Slowest relaxation of a stirred mixture of 3 species

N particles react by
2A ⇌ A + B, k = 2 forward, 1 back
2A ⇌ 2B, k = 8 forward, 2 back
A + B ⇌ A + C, k = 3 forward, 2 back
A + C ⇌ B + C, k = 2 forward, 1 back
2B ⇌ B + C, k = 6 forward, 4 back
B + C ⇌ 2C, k = 3 forward, 2 back
at rates k·nn′/N, or k·n(n − 1)/N for like reactants. Bound the master equation's least nonzero decay rate Δ, over all compositions, as N → ∞.

All bounds are rounded outwards (lower ones down, upper ones up). The percentage width comes from the printed bounds.

Write dp/dt = −Hp/N. Detailed balance holds at A:B:C = 1:2:3, so H is similar to a sum of positive terms hᵢⱼ, one for each pair of particles. Two particles: H = [[20,−1,0,−4,0,0], [−4,4,−2,0,0,0], [0,−3,4,0,−1,0], [−16,0,0,16,−4,0], [0,0,−2,−12,8,−4], [0,0,0,0,−3,4]] on AA,AB,AC,BB,BC,CC. So a pair term has norm at most 137/5.

Upper bounds. The fractions obey a′ = −18a² + ab − 2ac + 4b² + bc, b′ = 18a² − 4ab + 4ac − 10b² + 2c², c′ = 3ab − 2ac + 6b² − bc − 2c². Near an equilibrium, linear observables are eigenfunctions up to an error of order 1/√N, so each nonzero eigenvalue x of the linearized dynamics is at least Δ. Its matrix is minus the Jacobian. For example, by composition A:B:C,
1:2:3 has [[20,−10,0], [−20,22,−8], [0,−12,8]]/3, x(3x² − 50x + 160) = 0, so Δ ≤ (25 − √145)/3 ≤ 4.3195.

Lower bounds. H² sums products of pair terms that coincide (≥ 0), share one particle (T) or are disjoint (R ≥ 0). If T + tR ≥ κH for n particles and some fixed t, averaging over the n-subsets of N particles gives T + tR(n − 3)/(N − 3) ≥ κH(N − 2)/(n − 2). For large N the left side is at most H², so Δ ≥ κ/(n − 2). For n = 3, κ is the least generalized eigenvalue away from the zero mode. On the class of connected states on which H acts:
AAA,AAB,AAC,ABB,ABC,ACC,BBB,BBC,BCC,CCC: H = [[60,−2,0,−4,0,0,0,0,0,0], [−12,28,−4,−2,0,0,−12,0,0,0], [0,−6,28,0,−2,0,0,−4,0,0], [−48,−4,0,24,−6,0,0,0,0,0], [0,0,−8,−18,16,−8,0,−2,0,0], [0,0,0,0,−6,12,0,0,−2,0], [0,−16,0,0,0,0,48,−8,0,0], [0,0,−16,0,−2,0,−36,32,−12,0], [0,0,0,0,0,−4,0,−18,20,−12], [0,0,0,0,0,0,0,0,−6,12]], T = [[2412,−112,4,−188,8,0,24,0,0,0], [−672,512,−192,−24,16,0,−480,80,0,0], [36,−288,372,36,−44,8,216,−92,16,0], [−2256,−48,48,464,−128,32,0,8,0,0], [288,96,−176,−384,256,−144,36,−56,32,0], [0,0,24,72,−108,124,0,36,−40,12], [192,−640,192,0,8,0,1680,−448,80,0], [0,480,−368,24,−56,48,−2016,976,−384,96], [0,0,96,0,48,−80,540,−576,416,−240], [0,0,0,0,0,12,0,72,−120,132]], κ = 1.547
So Δ ≥ 1.54.

Lower bounds on Δ as n grows. Knabe's version uses only the n-particle gap ε and the pair term's norm, and the other columns are κ/(n − 2):
n | largest matrix | gap ε of H ≥ | Knabe (ε − 137/5)/(n − 2) | t = 0 | t = 1 | t = 100 | seconds
3 | 10 | 4.819 | none | 1.54 | 1.54 | 1.54 | 0.02
4 | 15 | 8.594 | none | 1.76 | 2.12 | 4.20 | 0.02
5 | 21 | 13 | none | 1.89 | 2.55 | 4.273 | 0.03
7 | 36 | 22.62 | none | 2.05 | 3.15 | 4.300 | 0.03
10 | 66 | 36.52 | 1.14 | 2.18 | 3.62 | 4.309 | 0.04
15 | 136 | 58.54 | 2.39 | 2.28 | 3.91 | 4.3137 | 0.1
25 | 351 | 101.9 | 3.23 | 2.36 | 4.10 | 4.3163 | 0.7

So 4.3163 ≤ Δ ≤ 4.3195, a width of 0.074% of the upper bound. A worst state (uncertified) at n = 25, t = 100 has mean composition 18:32:50%, against 17:33:50% for the best equilibrium above.